Low levels of a harmonic trap with a Gaussian dimple, bounded by tangent power laws

In the continuum in three dimensions, H = −½∇² + V(r) (ħ = 1, unit mass), with V(r) = r²/2 − 5e^(−0.5r²). A level (n,ℓ) has n radial nodes and angular momentum ℓ. Bound (0,0), (0,1), (1,0), (0,2), (0,3), (2,0), (0,4), (2,1) and (1,3), with errors relative to each level's kinetic energy.

Bounds are rounded outwards (lower ones down, upper ones up). Errors and gaps come from the printed numbers.

Here V′ = r + 5r e^(−0.5r²) is positive, and V″ = 1 + (5 − 5r²)e^(−0.5r²). If V is a convex function of h(r), each tangent c + a h lies below V and bounds every level from below, by min–max. Concavity gives upper bounds. Any contact radius t is valid. The tables round the best t, and give the tangent's a and c, the level in the potential a h, and the bound that results. Errors are measured from the middle of the node count's intervals, in the last table.

For h = −1/r, rV″ + 2V′ = 3r − 5r(r² − 3)e^(−0.5r²) is positive, so V is convex in h. Then a = t³ + 5t³e^(−0.5t²) and c = 1.5t² + (5t² − 5)e^(−0.5t²). The Coulomb levels give E ≥ c − 0.5a²/N², with N = n + ℓ + 1. This is best where t³V′ = t⁴ + 5t⁴e^(−0.5t²) equals N².
level | N | t | a | c | level of a h | lower | error
(0,0) | 1 | 0.67 | 1.502 | −1.528 | −1.128 | −2.66 | 65%
(0,1) | 2 | 1 | 4.033 | 1.500 | −2.033 | −0.54 | 35%
(1,0) | 2 | 1 | 4.033 | 1.500 | −2.033 | −0.54 | 88%
(0,2) | 3 | 1.3 | 6.91569 | 4.01697 | −2.65704 | 1.35 | 22%
(0,3) | 4 | 1.61 | 9.883 | 6.066 | −3.052 | 3.01 | 15%
(2,0) | 3 | 1.3 | 6.91569 | 4.01697 | −2.65704 | 1.35 | 90%
(0,4) | 5 | 1.94 | 12.862 | 7.750 | −3.309 | 4.44 | 11%
(2,1) | 4 | 1.61 | 9.883 | 6.066 | −3.052 | 3.01 | 66%
(1,3) | 5 | 1.94 | 12.862 | 7.750 | −3.309 | 4.44 | 33%

For h = r², rV″ − V′ = −5r³e^(−0.5r²) is negative, so V is concave in h. Then a = 0.5 + 2.5e^(−0.5t²) and c = (−5 − 2.5t²)e^(−0.5t²). The oscillator gives E ≤ c + M√(0.5a), with M = 4n + 2ℓ + 3. This is best where t³V′ = t⁴ + 5t⁴e^(−0.5t²) equals 0.25M².
level | M | t | a | c | level of a h | upper | error
(0,0) | 3 | 0.84 | 2.257 | −4.753 | 3.187 | −1.56 | 10%
(0,1) | 5 | 1.15 | 1.7905 | −4.288 | 4.731 | 0.45 | 11%
(1,0) | 7 | 1.45 | 1.37375 | −3.585 | 5.801 | 2.22 | 21%
(0,2) | 7 | 1.45 | 1.37375 | −3.585 | 5.801 | 2.22 | 10%
(0,3) | 9 | 1.78 | 1.01278 | −2.650 | 6.404 | 3.76 | 9.3%
(2,0) | 11 | 2.1 | 0.7756 | −1.767 | 6.850 | 5.09 | 27%
(0,4) | 11 | 2.1 | 0.7756 | −1.767 | 6.850 | 5.09 | 7.5%
(2,1) | 13 | 2.4 | 0.6403 | −1.089 | 7.356 | 6.27 | 23%
(1,3) | 13 | 2.4 | 0.6403 | −1.089 | 7.356 | 6.27 | 16%

For h = ln r, rV″ + V′ = 2r − 5r(r² − 2)e^(−0.5r²) is positive, so V is convex in h. Then a = t² + 5t²e^(−0.5t²) and c = 0.5t² − t² ln(t) − 5t² ln(t)e^(−0.5t²) − 5e^(−0.5t²). By scaling, E ≥ c + a[ε − ½ ln(2a)], where ε is a node-count bound for −∇² + ln r.
level | ε | t | a | c | level of a h | lower | error
(0,0) | 1.0443 | 0.75 | 2.685 | −2.720 | 0.547 | −2.18 | 32%
(0,1) | 1.6411 | 1.06 | 4.327 | −2.541 | 2.432 | −0.11 | 15%
(1,0) | 1.8474 | 1.22 | 5.024 | −2.630 | 3.485 | 0.85 | 33%
(0,2) | 2.0133 | 1.37 | 5.54843 | −2.7644 | 4.4941 | 1.72 | 8.2%
(0,3) | 2.2841 | 1.68 | 6.264 | −3.058 | 6.390 | 3.33 | 4.5%
(2,0) | 2.2896 | 1.69 | 6.280 | −3.066 | 6.433 | 3.36 | 27%
(0,4) | 2.4971 | 2 | 6.707 | −3.325 | 8.041 | 4.71 | 3.6%
(2,1) | 2.4909 | 2 | 6.707 | −3.325 | 8.000 | 4.67 | 21%
(1,3) | 2.5797 | 2.2 | 6.992 | −3.537 | 8.815 | 5.27 | 11%

A validated node count gives the true levels. They are shown with the gap between the best bounds above, the uncertified kinetic energy and mean radius, and the local power 1 + rV″/V′ there:
level | E between | envelope gap | ⟨T⟩ | ⟨r⟩ | power
(0,0) | −1.710 and −1.709 | 42% | 1.46 | 0.806 | 1.49
(0,1) | 0.220 and 0.221 | 26% | 2.18 | 1.14 | 1.06
(1,0) | 1.688 and 1.689 | 54% | 2.52 | 1.42 | 0.70
(0,2) | 1.942 and 1.943 | 18% | 2.71 | 1.45 | 0.66
(0,3) | 3.469 and 3.470 | 14% | 3.11 | 1.75 | 0.41
(2,0) | 4.239 and 4.240 | 54% | 3.20 | 1.97 | 0.38
(0,4) | 4.832 and 4.833 | 11% | 3.44 | 2.05 | 0.41
(2,1) | 5.421 and 5.422 | 44% | 3.63 | 2.21 | 0.52
(1,3) | 5.668 and 5.669 | 27% | 3.72 | 2.25 | 0.56

Of the eight steps between these levels in order of energy, the envelopes prove (0,0) < (0,1), (0,1) < (1,0) and (0,2) < (0,3). Convexity in −1/r itself (Baumgartner–Grosse–Martin) puts (1,0) above (0,1) and (1,3) above (0,4), in fact by 1.5 and 0.84. Concavity in r² puts (1,0) below (0,2) and (2,1) below (1,3), in fact by 0.25 and 0.25.